A sum of squares for a compass model on an infinite ladder with crossed diagonals

Each site has a spin ½ with Pauli matrices X, Y, Z, and a string is a product of these. H is the sum of h over all shifts of the site numbers by multiples of 2. Enclose the ground-state energy per cell, e₀, for
  (a) h = 2Z₁Z₂ − X₁X₃ − Y₁Y₄ − X₂X₃ − X₂X₄
  (b) h = 3X₁X₂ + 2X₁X₃ + 3Y₁Y₄ + 3Z₂Z₃ + 2X₂X₄

Bounds are rounded outwards (lower ones down, upper ones up). Unless stated otherwise, percentages come from the rounded numbers as printed.

(a) Giving each term its own lowest eigenvalue, e₀ ≥ −6. The aim is to write the energy as a constant plus squares A†A, whose means cannot be negative. H is unchanged by shifts. Average the ground state over them, and write ≃ between operators that then have equal means. In A†A, two strings with real coefficients leave a cross term only if they commute, and a relative factor i reverses that. Take
  A₁ = 6X₂X₃ − 5X₃X₅ + Z₅Z₆ − 3iZ₁Y₂X₃
    A₁†A₁ = 71 − 60X₂X₅ + 12X₂X₃Z₅Z₆ + 36Z₁Z₂
  A₂ = 10 − 3X₂X₃ + 4Z₃Z₄ − 5X₃X₅ − 3Y₃Y₆ + 2Z₅Z₆
    A₂² = 163 − 60X₂X₃ + 80Z₃Z₄ − 100X₃X₅ − 60Y₃Y₆ + 40Z₅Z₆ + 30X₂X₅ − 12X₂X₃Z₅Z₆ + 16Z₃Z₄Z₅Z₆ ≃ 163 − 60X₂X₃ + 120Z₁Z₂ − 100X₁X₃ − 60Y₁Y₄ + 30X₂X₅ − 12X₂X₃Z₅Z₆ + 16Z₁Z₂Z₃Z₄
  A₃ = 10 − 3Y₁Y₄ − 6X₂X₄ + 4Z₃Z₄ − 3X₄X₅
    A₃² = 170 − 60Y₁Y₄ − 120X₂X₄ + 80Z₃Z₄ − 60X₄X₅ + 36X₂X₅ ≃ 170 − 60Y₁Y₄ − 120X₂X₄ + 80Z₁Z₂ − 60X₂X₃ + 36X₂X₅
  A₄ = 2 + 5Z₃Z₄ − 3Z₅Z₆ − 4iX₁Y₃Z₄
    A₄†A₄ = 54 + 20Z₃Z₄ − 12Z₅Z₆ − 30Z₃Z₄Z₅Z₆ − 40X₁X₃ ≃ 54 + 8Z₁Z₂ − 30Z₁Z₂Z₃Z₄ − 40X₁X₃
Let W = 2A₁†A₁ + 2A₂² + 2A₃² + A₄†A₄, and compare it with the energy term by term:
operator | coefficient in W | in 240h
Z₁Z₂ | 2·36 + 2·120 + 2·80 + 8 = 480 | 480
X₁X₃ | 2·(−100) − 40 = −240 | −240
Y₁Y₄ | 2·(−60) + 2·(−60) = −240 | −240
X₂X₃ | 2·(−60) + 2·(−60) = −240 | −240
X₂X₄ | 2·(−120) = −240 | −240
X₂X₅ | 2·(−60) + 2·30 + 2·36 = 12 | 0
X₂X₃Z₅Z₆ | 2·12 + 2·(−12) = 0 | 0
Z₁Z₂Z₃Z₄ | 2·16 − 30 = 2 | 0
1 | 2·71 + 2·163 + 2·170 + 54 = 862 | 0
So 240h ≃ W − 862 − 12X₂X₅ − 2Z₁Z₂Z₃Z₄. As ⟨W⟩ ≥ 0 and no string's mean exceeds 1 in size, e₀ ≥ (−862 − 12 − 2)/240 = −3.65.

For an upper bound, take the state (unnormalized, with Z = 1 on ↑), repeated every two sites:
  2|↑↑⟩ − 3|↑↓⟩ − 3|↓↑⟩ + 2|↓↓⟩ on sites 1 and 2, with ⟨X₁⟩ = ⟨X₂⟩ = −12/13, ⟨Y₁⟩ = ⟨Y₂⟩ = 0, ⟨Z₁Z₂⟩ = −5/13
A term's mean is the product of its parts' means in the blocks. This gives ⟨h⟩ = 2·(−5/13) − (−12/13)·(−12/13) − (−12/13)·(−12/13) − (−12/13)·(−12/13) = −562/169 ≤ −3.3254.

Hence −3.65 ≤ e₀ ≤ −3.3254, a gap of 9.8% of the trial energy's depth below the spectrum's mean (at 0). A ring of 12 sites gives −3.431 (uncertified). Of the unrounded lower bound's slack in that ring, in shares rounded to add up, the squares in turn hold 17%, 23%, 33%, 20%, and the leftover terms 7%.

(b) Term by term, e₀ ≥ −13. Average as before. Take
  A₁ = 4 + Z₄Z₅ + 6X₄X₆ − 2X₅X₆ + 2iY₁Z₄X₆
    A₁†A₁ = 61 + 8Z₄Z₅ + 48X₄X₆ − 16X₅X₆ − 24X₄X₅ + 24Y₁Y₄ ≃ 61 + 8Z₂Z₃ + 48X₂X₄ − 16X₁X₂ − 24X₂X₃ + 24Y₁Y₄
  A₂ = 10X₃ + 5X₄ + 3X₅ − 4iZ₂Y₃ + 3iZ₃Y₆
    A₂†A₂ = 159 + 100X₃X₄ + 60X₃X₅ + 80Z₂Z₃ + 60Y₃Y₆ + 30X₄X₅ ≃ 159 + 100X₁X₂ + 60X₁X₃ + 80Z₂Z₃ + 60Y₁Y₄ + 30X₂X₃
Let W = 5A₁†A₁ + 4A₂†A₂:
operator | in W | in 120h
X₁X₂ | 5·(−16) + 4·100 = 320 | 360
X₁X₃ | 4·60 = 240 | 240
Y₁Y₄ | 5·24 + 4·60 = 360 | 360
Z₂Z₃ | 5·8 + 4·80 = 360 | 360
X₂X₄ | 5·48 = 240 | 240
X₂X₃ | 5·(−24) + 4·30 = 0 | 0
1 | 5·61 + 4·159 = 941 | 0
So 120h ≃ W − 941 + 40X₁X₂. Thus e₀ ≥ (−941 − 40)/120 = −8.175.

For an upper bound, start from the uniform mixture with X₁X₂ = X₁X₃ = X₃X₄ = X₃X₅ = −1, repeated every four sites. With c = cos θ and s = sin θ, U = exp(iθG/2) has U†PU = cP + i·sPG if P anticommutes with G. Apply U, with all its repeats, in turn for
  G = X₁Z₃Y₆, c₁ = 40/41, s₁ = −9/41
  G = Z₁X₃Y₄, c₂ = 40/41, s₂ = −9/41
  G = X₃Y₄Z₅, c₃ = 40/41, s₃ = 9/41
Only products of the fixed strings have nonzero means in the starting state, so ⟨X₁X₂⟩ = ⟨X₁X₃⟩ = ⟨X₂X₄⟩ = ⟨X₃X₄⟩ = ⟨X₃X₅⟩ = ⟨X₄X₆⟩ = −c₁c₂c₃ = −64000/68921, ⟨Y₁Y₄⟩ = c₁s₂c₃ = −14400/68921, ⟨Z₂Z₃⟩ = 0, ⟨Y₃Y₆⟩ = s₁c₂c₃ = −14400/68921, ⟨Z₄Z₅⟩ = −c₁c₂s₃ = −14400/68921. The terms of h and of its shift by 2 give e₀ ≤ [3·(−64000/68921) + 2·(−64000/68921) + 3·(−14400/68921) + 2·(−64000/68921) + 3·(−64000/68921) + 2·(−64000/68921) + 3·(−14400/68921) + 3·(−14400/68921) + 2·(−64000/68921)]/2 ≤ −7.4404.

Hence −8.175 ≤ e₀ ≤ −7.4404, a gap of 9.9% of the trial energy's depth below the spectrum's mean (at 0). A ring of 12 sites gives −7.654. The squares hold 20%, 74%, and the leftover terms 6%.